Free energy of the five-state Potts antiferromagnet on the simple cubic lattice

The infinite simple cubic lattice has a site at each integer (x,y,z). Bonds join sites that differ by (1,0,0), (0,1,0) or (0,0,1). Each site has one of the colours a, b, c, d, e, and δᵢⱼ is 1 for equal colours and 0 otherwise. The Boltzmann weight has a factor (1/2)^δᵢⱼ for each bond. Z sums these weights on a box of N sites with free boundaries. Bound p = lim (ln Z)/N, which is −βf per site.

Bounds are rounded outwards (lower ones down, upper ones up). Gaps and percentages come from the printed numbers, unless stated otherwise.

The best product state found is uniform. By Gibbs–Bogoliubov, p is at least any state's entropy plus its mean log weight, here ln 5 + (3/5) ln(1/2), so p ≥ 1.1935.

Order the sites by z, then y, then x, and write the weight as a product of one factor W per site, which depends on that site and on a few earlier ones, its shield. Summing over the last site turns its W into a number R(shield), and so on backwards, so each site multiplies Z by between min R and max R. Moving a positive factor from some sites in one W to their translates in another leaves p unchanged, and can make R more even. Site 0 is the origin, and its shield is the first k of 1, 2, … = (−1,0,0), (0,−1,0), (0,0,−1), (1,−1,0), (0,1,−1), (1,0,−1), (1,1,−1), (2,−1,0), (0,2,−1). Shield states are listed up to permuting the colours.

With nothing moved, only the sites that interact with site 0 matter.
W = (1/2)^(δ₀₁ + δ₀₂ + δ₀₃), so R(aaa) = 1/8 + 4 = 33/8, R(aab) = R(aba) = R(abb) = 1/4 + 1/2 + 3 = 15/4, R(abc) = 3×1/2 + 2 = 7/2.
Hence 7/2 ≤ e^p ≤ 33/8, and 1.252 ≤ p ≤ 1.418.

At k = 4, move factors from 1,2 to 0,4.
W = (1/2)^(δ₀₁ + δ₀₂ + δ₀₃) · (12/11)^(δ₀₄ − δ₁₂), so R(aaaa) = 91/24, R(aaab) = 11/96 + 1 + 3×11/12 = 371/96, R(aaba) = 1/4 + 11/24 + 3×11/12 = 83/24, R(aabb) = 167/48, R(aabc) = 169/48, R(abaa) = R(abbb) = 83/22, R(abab) = R(abba) = 167/44, R(abac) = R(abbc) = 169/44, R(abca) = R(abcb) = R(abcc) = 39/11, R(abcd) = 79/22.
Hence 83/24 ≤ e^p ≤ 371/96, and 1.240 ≤ p ≤ 1.352.

At k = 5, move factors from 1,2 to 0,4 and 2,3 to 0,5.
W = (1/2)^(δ₀₁ + δ₀₂ + δ₀₃) · (17/16)^(δ₀₄ + δ₀₅ − δ₁₂ − δ₂₃). The 52 sums run from R(aabaa) = 0.266 + 0.471 + 3×0.941 = 3.560 to R(abacc) = 0.250 + 0.500 + 1.129 + 2 = 3.879.
Hence, rounding outwards, 3.559 ≤ e^p ≤ 3.879, and 1.269 ≤ p ≤ 1.356.

Next, arbitrary moved factors are optimized for each side separately, the lower one by a local search. The upper bound is then the Markov entropy decomposition, which replaces the entropy per site by that of a site given its shield. Gaps are relative to Δ = p − 1.1935, the gain over uniformly random states, which is 0.0990 at the midpoint of the best bounds.
k | shield states | p ≥ | p ≤ | gap/Δ | time
3 | 5 | 1.252 | 1.418 | 168% | 0.08 s
4 | 15 | 1.262 | 1.347 | 86% | 0.09 s
5 | 52 | 1.270 | 1.346 | 77% | 0.1 s
6 | 202 | 1.278 | 1.305 | 27% | 0.2 s
7 | 855 | 1.278 | 1.304 | 26% | 0.8 s
8 | 3,845 | 1.278 | 1.303 | 25% | 3 s
9 | 18,002 | 1.283 | 1.302 | 19% | 22 s

Adding (1,0,−1) at k = 6 divides the gap by 2.8, while adding (2,−1,0) at k = 8 removes 3.8% of it. The Bethe approximation, 1.2934, is not excluded by the bounds. At k = 6, the upper bound is 1.418 with nothing moved, no better with one-site factors, 1.309 with pairs and 1.305 with triples, as with all factors. Leaving one site that doesn't interact with site 0 out of the k = 6 shield raises the unrounded upper bound by these shares of Δ: (1,−1,0) 42%, (0,1,−1) 41%, (1,0,−1) 41%.

The local distribution that attains the k = 9 upper bound has, uncertified, ⟨δᵢⱼ⟩ = 0.099, against 0.200 in the product state.